A donor off centre in a square quantum well in a magnetic field

An electron between hard walls at z = 0 and 1 has H = ½(p + A)² − 1/r, with r measured from z = 0.375 on the axis, and A = (−y, x), in effective atomic units. In the continuum, enclose E, the lowest level with L_z = 0, measured from ½π² + 1.

Bounds are rounded outwards (lower ones down, upper ones up), with the costs Δ rounded down, and θ and the lowest K up. Percentages come from the printed bounds, and the one after “at most” is rounded up.

With ρ the distance in the plane, 1/r ≤ 1/ρ, and dropping the diamagnetic term gives the two-dimensional level n = 1/2, E ≥ −2 − 1, the last term being B(L_z − 1)/2.

Subband n is sin(nπz). The next six subbands, 2, 3, 4, 5, 6 and 7, cost 3, 8, 15, 24, 35 and 48 times ½π² more than the lowest, or at least Δ = 14.8, 39.4, 74, 118, 172 and 236. Hydrogen's ground state and the diamagnetic inequality give ⟨1/r⟩ ≤ √(2⟨K⟩) for the whole kinetic energy K. The ratio of that bound to K's excess over the threshold falls as K grows. So in the higher subbands it is greatest at their lowest K, about 20.8, where it's √41.6/14.8 ≤ θ = 0.44. So 0.56Δ is left after the attraction. Let V(ρ) be the elements of 1/r from the lowest subband, with V₁ the diagonal one. Keeping that subband alone, the planar well of depth V₁ bounds E from above. Completing a square with each higher subband's remaining cost gives the deeper well W = V₁ + ΣV²/(0.56Δ), which bounds it from below. The table shows three of the V. Its W sums five, unrounded, and charges the rest of the variance to the sixth Δ.
ρ | 1/ρ | V₁ | V to 2 | V to 3 | V to 4 | variance of 1/r | W | 0.75/ρ + 0.32 + 0.5ρ²
0.04 | 25.0 | 8.71 | 3.7 | −2.3 | −3.5 | 42 | 11.0 | 19.1
0.06 | 16.7 | 7.38 | 2.8 | −1.8 | −2.4 | 20 | 8.64 | 12.8
0.09 | 11.1 | 6.10 | 2.0 | −1.3 | −1.4 | 8.1 | 6.69 | 8.66
0.1 | 10.0 | 5.77 | 1.8 | −1.2 | −1.2 | 6.3 | 6.25 | 7.83
0.2 | 5.00 | 3.80 | 0.73 | −0.51 | −0.31 | 0.89 | 3.88 | 4.09
0.3 | 3.33 | 2.83 | 0.36 | −0.27 | −0.098 | 0.21 | 2.85 | 2.87
0.5 | 2.00 | 1.85 | 0.12 | −0.095 | −0.013 | 0.024 | 1.86 | 1.95
0.7 | 1.43 | 1.37 | 0.052 | −0.042 | −0.0017 | 0.0045 | 1.37 | 1.64
1 | 1.00 | 0.978 | 0.020 | −0.016 | 3.6e-4 | 6.7e-4 | 0.978 | 1.57
2 | 0.500 | 0.497 | 0.0027 | −0.0023 | 1.7e-4 | 1.3e-5 | 0.497 | 2.70
The last column is proved to exceed W, so E ≥ −1 − 0.32 − 0.75²/(2·0.5²) ≥ −2.45. The mean squared separation along z is 1·(19/192 − 0.5/π²) ≈ 0.048298, so far out V₁ ≈ 1/ρ − 0.0241/ρ³.

Fine staircases put V₁'s level between −1.8010 and −1.7930, so E ≤ −1.7930. All the V² add up to the variance of 1/r in the lowest subband, so W's sum can stop after a few terms, with the remainder charged to the next Δ:
terms | next Δ | lower | gap/binding | seconds
0 | 14.8 | −1.9808 | 10% | 0.4
1 | 39.4 | −1.8982 | 5.9% | 0.4
2 | 74 | −1.8809 | 4.9% | 0.4
3 | 118 | −1.8765 | 4.7% | 0.4
5 | 236 | −1.8733 | 4.5% | 0.4
So one subband misses at most 4.5% of the binding energy, which is taken at the upper bound. The staircases' own error is 10% of the last gap.

The one-subband state has ⟨ρ⟩ ≈ 0.613 and ⟨V₁⟩ ≈ 2.12, and ⟨V²⟩/Δ is 0.41/14.8 ≈ 0.028 for 2, 0.17/39.4 ≈ 0.0043 for 3, 0.28/74 ≈ 0.0038 for 4, 0.018/118 ≈ 1.5e-4 for 5 and 0.067/172 ≈ 3.9e-4 for 6 (uncertified).

Scaling the whole geometry, with each E measured from its own subband:
width | θ | lower | upper | gap/binding
0.3 | 0.13 | −2.3166 | −2.3054 | 0.49%
0.6 | 0.26 | −2.0618 | −2.0310 | 1.5%
0.8 | 0.35 | −1.9511 | −1.8999 | 2.7%
1 | 0.44 | −1.8733 | −1.7930 | 4.5%
1.2 | 0.54 | −1.831 | −1.702 | 7.6%